Ising chain of five spins with a mode that stretches two bonds

With Pauli matrices X, Y, Z, and no cut-off on the quanta, whose energy is the unit,
H = h + a†a + gV(a + a†), g = 0.8,
h = 0.5(X₁ + X₂ + X₃ + X₄ + X₅) + 0.5(Z₁Z₂ + Z₂Z₃ + Z₃Z₄ + Z₄Z₅),
V = Z₁Z₂ + Z₃Z₄.
Enclose the lowest energy E.

Bounds are rounded outwards (lower ones down, upper ones up). Gaps come from the printed numbers.

h has the lowest level −3.013. With |A|² = A†A, dropping |a + gV|² leaves h − 0.64V² ≥ −5.083, where
V² = 2 + 2Z₁Z₂Z₃Z₄.
The bound ignores the commutators
C = [h, V] = −i(Y₁Z₂ + Z₁Y₂ + Y₃Z₄ + Z₃Y₄),
D = [V, C] = −2(X₁ + X₂ + X₃ + X₄),
C†C = 4 + 2(X₁X₂ + X₃X₄) + 2(Y₁Z₂Y₃Z₄ + Y₁Z₂Z₃Y₄ + Z₁Y₂Y₃Z₄ + Z₁Y₂Z₃Y₄).

Eigenstates have ⟨[H, Va]⟩ = ⟨(C − V)a − gV²⟩ = 0. Adding cg times this and its adjoint turns the square into |a + g(1 − c)V − gcC|², and leaves h − g²[(1 + c²)V² − c(1 − c)D + c²C†C]. Its lowest level, a lower bound on E for any c, is at least −5.034 at c = 0.03, −5.012 at 0.05, −4.991 at 0.1, −5.015 at 0.15 and −5.085 at 0.2 (near the best of eleven values tried, 8 ms in all). For c = 0.1 the operator is
h − 0.6464V² + 0.0576D − 0.0064C†C = −1.3184 + 0.3848(X₁ + X₂ + X₃ + X₄) + 0.5X₅ − 0.0128(X₁X₂ + X₃X₄) + 0.5(Z₁Z₂ + Z₂Z₃ + Z₃Z₄ + Z₄Z₅) − 0.0128(Y₁Z₂Y₃Z₄ + Y₁Z₂Z₃Y₄ + Z₁Y₂Y₃Z₄ + Z₁Y₂Z₃Y₄) − 1.2928Z₁Z₂Z₃Z₄.

The adiabatic bound works with the coordinate q = (a + a†)/2 instead. The zero-point energy of an oscillator of frequency κ gives a†a ≥ (1 − κ²)q² − (1 − κ)/2, and what is left can be minimized at each q. The lowest level of h + 1.6qV is concave in q, so it lies above its chords, and its slope is at most 3.2 in size. At q = −2, −1.75, …, 2 it is at least −6.794, −6.027, −5.272, −4.54, −3.851, −3.252, −2.84, −2.748, −3.014, −3.536, −4.188, −4.903, −5.647, −6.409, −7.182, −7.961, −8.744. With κ = 0.1 the worst piece is −2.508 − 3.116q + 0.99q² − 0.45, at q ≈ 1.574, so E ≥ −5.410. A finer and wider grid gives −5.409 at κ = 0.1, and a coherent state at q = 1.5625 gives E ≤ −4.933.

Ritz gives −3.793 with 1 quantum, −4.287 with 2, −4.761 with 4 and −4.9414 with 8. From below, E ≥ x if every 32×32 pivot Fₙ = h + n − x − (n + 1)g²VFₙ₊₁⁻¹V is positive, where a completed square shows Fₙ ≥ n/2 for large n. With that and Ritz at 26 quanta, E is in [−4.9460088, −4.9460087] (50 ms). Relative to the shift from h's level (≈ 1.93) the gaps are 7.1% (square), 2.3% (commutator) and 24% (adiabatic).

uncertified means | h | V² | D | C†C
lowest level at c = 0 | −2.75 | 3.65 | 3.08 | 4.75
at c = 0.1 | −2.61 | 3.81 | 2.05 | 4.73
Ritz state, with ⟨a†a⟩ ≈ 2.4 | −2.54 | 3.86 | 1.61 | 5.07

As g varies, with the lower bounds on the left:
g | square | commutator (c) | adiabatic (κ) | E | coherent state
0.2 | −3.119 | −3.096 (0.2) | −3.273 (0.75) | [−3.082, −3.081] | −3.062
0.4 | −3.460 | −3.388 (0.15) | −3.680 (0.4) | [−3.342, −3.341] | −3.298
0.6 | −4.098 | −3.996 (0.15) | −4.366 (0.2) | [−3.940, −3.939] | −3.913
0.8 | −5.083 | −4.991 (0.1) | −5.409 (0.1) | [−4.947, −4.946] | −4.933
1.2 | −8.130 | −8.076 (0.05) | −8.538 (0.05) | [−8.051, −8.050] | −8.047
1.6 | −12.542 | −12.510 (0.03) | −12.994 (0) | [−12.495, −12.494] | −12.490